Barta's bound for the XXZ model on a 15-site fragment of the body-centred cubic lattice

For 15 spins 1/2, H = Σ (SᵢˣSⱼˣ + SᵢʸSⱼʸ + 0.5 SᵢᶻSⱼᶻ) over 28 bonds: 1–3, 1–4, 2–3, 2–4, 3–6, 3–7, 4–6, 4–7, 4–8, 4–9, 5–8, 5–9, 6–10, 6–11, 7–11, 7–12, 8–10, 8–11, 8–13, 9–11, 9–12, 9–13, 10–14, 11–14, 11–15, 12–15, 13–14, 13–15. Bound the lowest energy E with total Sᶻ = 1/2, and the step from E to the lowest energy with Sᶻ = 3/2.

Bounds are rounded outwards (lower ones down, upper ones up) unless marked “about”, and the stars' minima are rounded down. Errors and the step's range come from the printed bounds.

Rotating the sublattice {3,4,5,10,11,12,13} by π about z (Marshall) makes every exchange element −1/2, so E ≥ min Hψ/ψ for any ψ > 0 on the 6435 configurations with 7 spins down. If a counts antiparallel bonds, ψ = 1 has Hψ/ψ = 3.5 − 0.75a. As a is at most 28 and averages 28×2×7×8/(15×14) = 224/15, −17.5 ≤ E ≤ −7.700.

Take ψ = tᵃ with t = 1.14. Exchanging an antiparallel bond's spins adds −½t^(the change in a) to the diagonal energy. The worst configuration at 12 of the 21 values of a:
a | configurations | down spins of the worst | Hψ/ψ
28 | 1 | {3,4,5,10,11,12,13} | −3.5 − ½(4t⁻⁴ + 6t⁻⁵ + 6t⁻⁶ + 4t⁻⁷ + 4t⁻⁸ + 4t⁻⁹) ≥ −9.725
25 | 2 | {1,2,6,7,8,9,14} | −2.75 − ½(2t⁻³ + 4t⁻⁴ + 6t⁻⁵ + 7t⁻⁶ + 2t⁻⁷ + 2t⁻⁸ + 2t⁻⁹) ≥ −8.820
23 | 14 | {3,4,8,10,11,12,13} | −2.25 − ½(t⁵ + t⁻² + 4t⁻³ + 6t⁻⁴ + 5t⁻⁵ + 6t⁻⁶) ≥ −9.389
22 | 29 | {3,4,6,8,9,14,15} | −2 − ½(t² + 3 + t⁻¹ + 5t⁻² + 2t⁻³ + 2t⁻⁴ + 8t⁻⁵) ≥ −9.857
21 | 52 | {1,2,5,7,10,11,13} | −1.75 − ½(t + 3 + 2t⁻¹ + 4t⁻² + 5t⁻³ + 2t⁻⁴ + 4t⁻⁵) ≥ −9.555
19 | 208 | {3,4,6,8,12,13,14} | −1.25 − ½(t² + 5t + 2t⁻¹ + 10t⁻² + t⁻³) ≥ −9.812
17 | 652 | {3,4,7,8,9,10,13} | −0.75 − ½(2t³ + t² + 4t + 5 + 2t⁻¹ + 3t⁻²) ≥ −9.693
15 | 1208 | {1,4,7,8,10,12,13} | −0.25 − ½(t⁵ + t⁴ + t³ + 4t² + 2t + 3 + 3t⁻¹) ≥ −9.353
13 | 840 | {4,6,7,9,11,12,14} | 0.25 − ½(t⁵ + t⁴ + 4t³ + 4t² + 2t + 1) ≥ −8.760
11 | 240 | {3,6,7,10,11,14,15} | 0.75 − ½(t⁷ + t⁶ + t⁵ + 2t⁴ + t³ + 2t² + 2t + 1) ≥ −7.931
9 | 22 | {1…5,7,8} | 1.25 − ½(t⁵ + 3t⁴ + 4t³ + t²) ≥ −5.860
7 | 2 | {1,2,3,4,6,7,10} | 1.75 − ½(t⁷ + t⁶ + t⁵ + t⁴ + t³ + 2t²) ≥ −4.447
The other values of a give at least −9.815, so E ≥ −9.857. Raising t worsens the row a = 17, and lowering it a = 22. Numerically, those values of a hold 16% and 3.5% of the true state's weight.

For comparison, a star of d bonds with Sᶻ = m has its lowest level at −Δ/4 − ½√((d+1)²/4 + (Δ² − 1)m²) if |m| ≤ (d − 1)/2, where Δ = 0.5 is the zz coupling. Its polarized states, at Δd/4, lie higher. H is the sum of the stars of 2, 3, 4 and 6 bonds around {3,4,5,10,11,12,13}, with the minima −0.125 − ½√(1.5² − 0.75×0.5²), −0.125 − 4/4, −0.125 − ½√(2.5² − 0.75×0.5²) and −0.125 − ½√(3.5² − 0.75×0.5²), so E ≥ −0.844 − 2×1.125 − 2×1.357 − 2×1.862 = −9.532.

The eigenvector certifies −8.60213 ≤ E ≤ −8.60212. Barta's and Rayleigh's bounds, each optimized, with parameters counted after symmetry and errors relative to that upper end:
  tᵃ (1 parameter): −9.814 (14%) and −8.438 (1.9%)
  a factor per bond and site (23 parameters, 0.2 s): −9.256 (7.6%) and −8.525 (0.90%)
  + pairs at distance 2 (48 parameters, 1 s): −8.972 (4.3%) and −8.587 (0.18%)
  + all pairs (55 parameters, 2 s): −8.915 (3.6%) and −8.590 (0.14%)
Rayleigh's best t is about 1.173, and at its unrounded value Barta's bound is about −10.0.

With 6 spins down, such functions give [−8.532, −8.206]. So by them alone the step lies between −8.532 + 8.59 = 0.058 and −8.206 + 8.915 = 0.709. That sector's eigenvector certifies [−8.21764, −8.21763], and the two eigenvectors narrow the difference to [0.38448, 0.3845].